Certifying the spin gap of an acyclic C₇H₉ anion in the Pariser–Parr–Pople model

The neutral parent is C₇H₉, with the SMILES [CH2]C(=C)C=CC=C. Its seven carbons, numbered in that order, have one π orbital each, and the six bonds are 1–2–3, 4–5–6–7 and 2–4. The Hamiltonian is H = −t Σ hᵢⱼ + U Σ nᵢ↑nᵢ↓ + Σ Vᵢⱼ(nᵢ − 1)(nⱼ − 1), where hᵢⱼ = Σσ (c†ᵢσ cⱼσ + h.c.) hops along a bond. Here t = 2.4 eV and U = 8 eV. The geometry is idealized as flat, with bonds of 1.4 Å and 120° angles; 1–2–4–5, 2–4–5–6 and 4–5–6–7 are trans. The last sum has each pair of atoms once. At r Å apart, Vᵢⱼ is the screened form U/(2√(1 + 0.6117r²)) rounded to 0.01 eV, which at the shortest distances gives 2.70 eV at 1.40 Å, 1.87 eV at 2.42 Å and 1.66 eV at 2.80 Å.

For eight π electrons in this finite lattice model, E(S) is the lowest energy with total spin S. Which spin lies lowest, and by how much?

Bounds are rounded outwards (lower ones down, upper ones up). Gaps and percentages come from the rounded numbers.

The Hückel levels are ±4.6364, ±3.3941, ±1.2423 and 0 eV, so eight free electrons close a shell below a gap of 1.2423 eV. Atom by atom, the frontier orbitals are (0.71, 0, −0.71, 0, 0, 0, 0) at 0 eV and (0.29, −0.15, 0.29, −0.50, 0.41, 0.29, −0.56) at 1.2423 eV.

S | multiplets | free electrons | E(S) ≤ (numerical eigenvector)
0 | 490 | −18.55 | −5.030
1 | 588 | −17.30 | −4.826
2 | 140 | −12.67 | −1.799
3 | 7 | −4.64 | 3.364

The trial states suggest Δ = E(1) − E(0) ≈ 0.204 eV, but a positive lower bound on Δ needs a lower bound on E(1) above −5.030 eV. We minimize ⟨H⟩ over moments for which ⟨A†B⟩ is a positive semidefinite matrix, and verify the dual solution in interval arithmetic. The sector enters as ⟨A†Z⟩ = 0 for Z = Σnᵢ − 8 and the total Sᶻ − S and S⁺, which annihilate a multiplet's top state. Rung 0 draws A and B from 1, cᵢσ, nᵢ, nᵢ↑nᵢ↓, cᵢ↑cᵢ↓ and the spins Sᵢ, and each later rung adds a family, all together with adjoints, spin-rotated images and i ↔ j.

rung | added | moments | seconds | E(0) ≥ | E(1) ≥ | Δ ≥ | Δ ≤
0 | – | 161 and 294 | 0.2 | −10.614 | −9.691 | −4.661 | 5.788
1 | nᵢ↓cᵢ↑ on the 7 atoms | 224 and 420 | 0.3 | −6.883 | −6.121 | −1.091 | 2.057
2 | c†c and cc on all 21 pairs (the D, Q and G conditions) | 854 and 2100 | 21 | −5.282 | −4.938 | 0.092 | 0.456
3 | Sᶻᵢcⱼ↑ + S⁻ᵢcⱼ↓ on the 6 bonds | 968 and 2328 | 24 | −5.263 | −4.935 | 0.095 | 0.437
4 | nᵢcⱼ↑ on the 6 bonds | 1166 and 2736 | 28 | −5.240 | −4.916 | 0.114 | 0.414
5 | c†ⱼ↓cᵢ↑cᵢ↓ on the 6 bonds | 1436 and 3276 | 34 | −5.181 | −4.888 | 0.142 | 0.355

Rung 2 is the first to prove Δ > 0, and the last bracket is 104% as wide as the expected gap. For the other spins, rung 1 without the condition on S⁺ gives E(S) ≥ −3.063 eV for all S ≥ 2. So the ground state is a singlet, and these bounds put every other spin at least 0.142 eV higher. Here the sectors are small enough for verified Cholesky factorizations of H − E. With the numerical eigenvectors they give −5.0310 ≤ E(0) ≤ −5.0309 eV and −4.8266 ≤ E(1) ≤ −4.8265 eV, so 0.2043 ≤ Δ ≤ 0.2045 eV. The differences of each rung's two lower bounds, 0.762, 0.344, 0.328, 0.324 and 0.293 eV from rung 1 on, are only estimates. At rung 2, a rotation-invariant mixture with only ⟨S²⟩ ≥ 2 has 854 moments and gives E(1) ≥ −5.215 eV, a loss of 0.277 eV. Keeping Sᶻ = 1 but dropping the condition on S⁺ gives −4.942 eV, a loss of 0.004 eV.

Some uncertified moments at rung 5, beside the trial states', are:

moment | S = 0, optimum | S = 0, trial | S = 1, optimum | S = 1, trial
⟨Sᶻ₁⟩ | 0.000 | 0.000 | 0.337 | 0.340
⟨Sᶻ₂⟩ | 0.000 | 0.000 | −0.050 | −0.053
⟨Sᶻ₃⟩ | 0.000 | 0.000 | 0.340 | 0.342
⟨Sᶻ₄⟩ | 0.000 | 0.000 | 0.106 | 0.112
⟨Sᶻ₅⟩ | 0.000 | 0.000 | 0.085 | 0.086
⟨Sᶻ₆⟩ | 0.000 | 0.000 | −0.015 | −0.019
⟨Sᶻ₇⟩ | 0.000 | 0.000 | 0.196 | 0.193
⟨h₁₂⟩ | 1.149 | 1.156 | 1.043 | 1.050
⟨h₂₃⟩ | 1.112 | 1.149 | 1.037 | 1.046
⟨h₂₄⟩ | 0.838 | 0.836 | 1.018 | 1.013
⟨h₄₅⟩ | 1.367 | 1.470 | 1.157 | 1.163
⟨h₅₆⟩ | 0.948 | 0.860 | 1.119 | 1.114
⟨h₆₇⟩ | 1.472 | 1.575 | 1.341 | 1.361
electrons per orbital at −1.2423 | 1.829 | 1.830 | 1.909 | 1.923
electrons per orbital at 0.0000 | 1.647 | 1.835 | 1.007 | 1.000
electrons per orbital at 1.2423 | 0.422 | 0.252 | 1.005 | 1.006
electrons per orbital at 3.3941 | 0.129 | 0.114 | 0.109 | 0.101

For the plain Hubbard model on the same graph, in units of t, the first rungs give these lower bounds on Δ.

model | E(0) ≤ | E(1) ≤ | difference | rung 1 | rung 2 | rung 3
Hubbard, U = 1t | −5.506 | −5.231 | 0.275 | 0.200 | 0.268 | 0.269
Hubbard, U = 2t | −3.575 | −3.454 | 0.121 | −0.125 | 0.091 | 0.096
Hubbard, U = 4t | −0.382 | −0.390 | −0.008 | −0.603 | −0.144 | −0.117